Classical Heisenberg spins on the lattice of corner-sharing octahedra, with J₁, J₂, J₃ and J₄

The infinite lattice of corner-sharing octahedra consists of the integer points (x, y, z) with exactly one odd coordinate, with metric R² = x² + y² + z². Each site has a classical unit vector S in three dimensions, and H = Σ J Sᵢ·Sⱼ, counting each pair once, with couplings labelled by symmetry class.

class | R² | example | pairs per site
1 | 2 | (1,0,0) to (0,1,0) | 4
2 | 4 | (0,1,0) to (2,1,0), ends share 2 class-1 neighbours | 2
3 | 6 | (2,1,0) to (0,0,1) | 8
4 | 8 | (−1,0,0) to (1,2,0), a site at its midpoint | 4

Bound the ground-state energy per site, E₀, for (J₁, J₂, J₃, J₄) = (−4, −1, 1, −1), (6, 5, 7, 4), (−20, 17, 13, 7) and (10, 4, −1, 3).

Decimal bounds are rounded outwards (lower ones down, upper ones up). The field that saturates the spins is rounded up, and gaps come from the printed bounds.

The Luttinger–Tisza method relaxes |S| = 1 on every site to ⟨|S|²⟩ = 1 on average. The energy is then a quadratic form in Fourier modes, so E₀ ≥ min λ(k), where λ is the lowest eigenvalue of Λ = ½ Σ J e^(ik·r), summed over the separations r from one sublattice to another. Here k·r = ux + vy + wz, and the sublattices are those of (0,0,1), (0,1,0) and (1,0,0). The nonzero upper entries are
Λ₁₁ = J₂(cos 2u + cos 2v) + 2J₄(cos 2u cos 2w + cos 2v cos 2w)
Λ₁₂ = 2J₁ cos v cos w + 4J₃ cos 2u cos v cos w
Λ₁₃ = 2J₁ cos u cos w + 4J₃ cos u cos 2v cos w
Λ₂₂ = J₂(cos 2u + cos 2w) + 2J₄(cos 2u cos 2v + cos 2v cos 2w)
Λ₂₃ = 2J₁ cos u cos v + 4J₃ cos u cos v cos 2w
Λ₃₃ = J₂(cos 2v + cos 2w) + 2J₄(cos 2u cos 2v + cos 2u cos 2w)

Symmetric points of the zone, with some exact eigenvalues, are:
k₁ = (0°, 0°, 0°): 2J₂ + 4J₄ − 2J₁ − 4J₃ (×2), 4J₁ + 2J₂ + 8J₃ + 4J₄
k₂ = (90°, 0°, 0°): 2J₂ − 4J₄, 2J₁ − 4J₃, 4J₃ − 2J₁
k₃ = (90°, 90°, 0°): −2J₂ − 4J₄, 0 (×2)
k₄ = (90°, 90°, 90°): 4J₄ − 2J₂ (×3)

For (−4, −1, 1, −1), in terms of each class's mean C = ⟨Sᵢ·Sⱼ⟩, the energy per site is E = −16C₁ − 2C₂ + 8C₃ − 4C₄ ≥ −30. A squared sum of the spins a, b, c, … of a cluster is never negative, and averaging it over the cluster's symmetry images constrains these means. Brackets give the classes of its pairs. Elaborate squares can do better than simple ones, but are listed only where they match the best bound from λ.
On the straight row a (0,−1,0), b (1,0,0), c (2,1,0) [ab, bc in class 1; ac in 4], ⟨|2b − a − c|²⟩ = 6 − 8C₁ + 2C₄, so L₁ = 3 − 4C₁ + C₄ ≥ 0.
On the rectangle a (0,1,0), b (2,1,0), c (0,0,1), d (2,0,1) [ac, bd in 1; ab, cd in 2; ad, bc in 3], ⟨|b + c − a − d|²⟩ = 4 − 4C₁ − 4C₂ + 4C₃, so L₂ = 1 − C₁ − C₂ + C₃ ≥ 0.
On the rectangle a (0,0,−1), b (0,−1,0), c (2,1,0), d (2,0,1) [ab, cd in 1; ac, bd in 3; ad, bc in 4], ⟨|a − b + c − d|²⟩ = 4 − 4C₁ + 4C₃ − 4C₄, so L₃ = 1 − C₁ + C₃ − C₄ ≥ 0. So E + 14 = 2L₁ + 2L₂ + 6L₃ ≥ 0.
In floating point, λ = −14, −12, 0, −2 at the symmetric points. The least found is −14, at k₁.
Collinear spins at azimuth k·r + φ on the site at r (one φ for each sublattice), with k = (0°, 0°, 0°), φ = (0°, 0°, 0°), all at polar angle 90° (as whenever none is given), have C = (1, 1, 1, 1) and E = −14. So E₀ = −14. Relative to the size of the upper bound, the gaps were 114% (bonds) and 0 (squares).

For (6, 5, 7, 4), E = 24C₁ + 10C₂ + 56C₃ + 16C₄ ≥ −106.
On the sites of L₃, ⟨|a + b + c + d|²⟩ = 4 + 4C₁ + 4C₃ + 4C₄, so L₄ = 1 + C₁ + C₃ + C₄ ≥ 0.
On a (0,1,0), b (2,1,0), c (1,2,0), d (0,0,1), e (2,0,1), f (1,2,2) [ac, ad, bc, be in 1; ab, cf, de in 2; ae, af, bd, bf, cd, ce, df, ef in 3], ⟨|a + b + c + d + e + f|²⟩ = 6 + 8C₁ + 6C₂ + 16C₃, so L₅ = 3 + 4C₁ + 3C₂ + 8C₃ ≥ 0.
On a (0,1,0), b (2,1,0), c (0,0,1), d (2,0,1), e (1,2,2) [ac, bd in 1; ab, cd in 2; ad, ae, bc, be, ce, de in 3], ⟨|a + b + c + d + 2e|²⟩ = 8 + 4C₁ + 4C₂ + 20C₃, so L₆ = 2 + C₁ + C₂ + 5C₃ ≥ 0.
On (0,−1,0), (2,1,0), (1,0,2) [ac, bc in 3; ab in 4], L₇ = ⟨|a + b + c|²⟩ = 3 + 4C₃ + 2C₄ ≥ 0. So E + 32 = 12L₄ + 2L₅ + 4L₆ + 2L₇ ≥ 0.
Here λ = −14, −16, −26, 6 at the symmetric points. The least found is −26, at k₃. A grid of N steps along each reciprocal period misses at most B(2π/N)²/8, where B sums bounds on Λ's second derivatives in those phases. With B = 153, the grids N = 8, 64, 8192 (refined only where needed, in interval arithmetic) each have the least λ = −26, and so prove E₀ ≥ −37.8, −26.19, −26.0001, in 0.5 s.
Coplanar spins with k = (65.9°, 180°, 0°), φ = (0°, 180°, 180°) have C = (0.0611, 0.4445, −0.4944, −0.1110) and E ≤ −23.5510. Collinear spins with periods (2,2,2), (2,−2,2), (−2,2,2), pointing along [0,−1,0] at (1,0,0), (0,0,1), (3,0,0), (2,1,0), (0,1,2), (0,0,3); [0,1,0] at (0,1,0), (1,2,0), (0,3,0), (2,0,1), (0,2,1), (1,0,2), have C = (0, −1, 0, −1) and E = −26. So −26.0001 ≤ E₀ ≤ −26. The gaps were 308% (bonds), 23% (squares) and 0.00038% (Luttinger–Tisza, all from the grid and rounding). The lower bound used only ⟨|S|²⟩ = 1, so it holds for every mode. The uniform mode has eigenvalue 106, so at magnetization M, E ≥ −26.0001 + 132.0001M², and a field h ≥ 264.01, which adds −hM, saturates the spins.

For (−20, 17, 13, 7), E = −80C₁ + 34C₂ + 104C₃ + 28C₄ ≥ −246.
On the tetrahedron a (2,1,0), b (0,0,1), c (0,2,1), d (2,1,2) [ad, bc in 2; ab, ac, bd, cd in 3], ⟨|a + b + c + d|²⟩ = 4 + 4C₂ + 8C₃, so L₈ = 1 + C₂ + 2C₃ ≥ 0.
On the square a (1,0,0), b (0,1,0), c (2,1,0), d (1,2,0) [ab, ac, bd, cd in 1; ad, bc in 2], ⟨|a − b − c + d|²⟩ = 4 − 8C₁ + 4C₂, so L₉ = 1 − 2C₁ + C₂ ≥ 0.
On the regular tetrahedron a (−1,0,0), b (1,2,0), c (1,0,2), d (−1,2,2) [ab, ac, bd, cd in 4; ad, bc in a further class 4′, with R² = 8], ⟨|a + b + c + d|²⟩ = 4 + 8C₄ + 4C₄′, so 1 + 2C₄ + C₄′ ≥ 0. On the regular hexagon a (0,1,0), b (1,2,0), c (0,0,1), d (2,2,1), e (1,0,2), f (2,1,2) [ab, ac, bd, ce, df, ef in 1; ad, ae, bc, bf, cf, de in 3; af, be, cd in 4′], ⟨|b + c + f − a − d − e|²⟩ = 6 − 12C₁ + 12C₃ − 6C₄′, so 1 − 2C₁ + 2C₃ − C₄′ ≥ 0. Adding these two cancels C₄′ and leaves 2 − 2C₁ + 2C₃ + 2C₄ ≥ 0, or L₁₀ = 1 − C₁ + C₃ + C₄ ≥ 0. So E + 92 = 15L₂ + (61/2)L₈ + (37/2)L₉ + 28L₁₀ ≥ 0.
Here λ = 50, −92, −62, −6 at the symmetric points. The least found is −92, at k₂.
Coplanar spins with k = (93.5°, 0°, 0°), φ = (0°, 0°, 0°) have C = (0.292634, 0.335818, −0.371548, −0.328364) and E ≤ −59.8280. Noncoplanar spins, optimized in the 24-site cell with periods (4,0,0), (0,4,0), (0,0,4) (directions not listed), have C = (1/2, 0, −1/2, 0) and E = −92. So E₀ = −92. The gaps were 167% (bonds) and 0 (squares).

For (10, 4, −1, 3), E = 40C₁ + 8C₂ − 8C₃ + 12C₄ ≥ −68.
On (1,0,0), (0,1,0), (0,0,1) [all pairs in class 1], ⟨|a + b + c|²⟩ = 3 + 6C₁, so L₁₁ = 1 + 2C₁ ≥ 0.
On the sites of L₉, ⟨|a + b + c + d|²⟩ = 4 + 8C₁ + 4C₂, so L₁₂ = 1 + 2C₁ + C₂ ≥ 0.
On a (0,0,−1), b (0,−1,0), c (1,0,0), d (2,1,0), e (2,0,1) [ab, ac, bc, cd, ce, de in 1; ad, be in 3; ae, bd in 4], ⟨|a + b + 2c + d + e|²⟩ = 8 + 20C₁ + 4C₃ + 4C₄, so L₁₃ = 2 + 5C₁ + C₃ + C₄ ≥ 0.
On the regular tetrahedron a (−1,0,0), b (1,2,0), c (1,0,2), d (−1,2,2) [ab, ac, bd, cd in 4; ad, bc in 4′], ⟨|a + b + c + d|²⟩ = 4 + 8C₄ + 4C₄′, so 1 + 2C₄ + C₄′ ≥ 0. On the octahedron a (1,0,0), b (0,1,0), c (0,0,1), d (2,2,1), e (2,1,2), f (1,2,2) [ab, ac, bc, de, df, ef in 1; ad, ae, bd, bf, ce, cf in 3; af, be, cd in 4′], ⟨|a + b + c − d − e − f|²⟩ = 6 + 12C₁ − 12C₃ − 6C₄′, so 1 + 2C₁ − 2C₃ − C₄′ ≥ 0. Adding these two cancels C₄′ and leaves 2 + 2C₁ − 2C₃ + 2C₄ ≥ 0, or L₁₄ = 1 + C₁ − C₃ + C₄ ≥ 0. So E + 24 = 2L₁₁ + 8L₁₂ + 2L₁₃ + 10L₁₄ ≥ 0.
Here λ = 4, −24, −20, 4 at the symmetric points. The least found is −24, at k₂.
Coplanar spins with k = (90°, 0°, 0°), φ = (0°, 180°, 180°) have C = (−1/3, 1/3, 1/3, −1/3) and E = −52/3. Noncoplanar spins, optimized in the 24-site cell with periods (4,0,0), (0,4,0), (0,0,4) (directions not listed), have C = (−1/2, 0, 1/2, 0) and E = −24. So E₀ = −24. The gaps were 183% (bonds) and 0 (squares).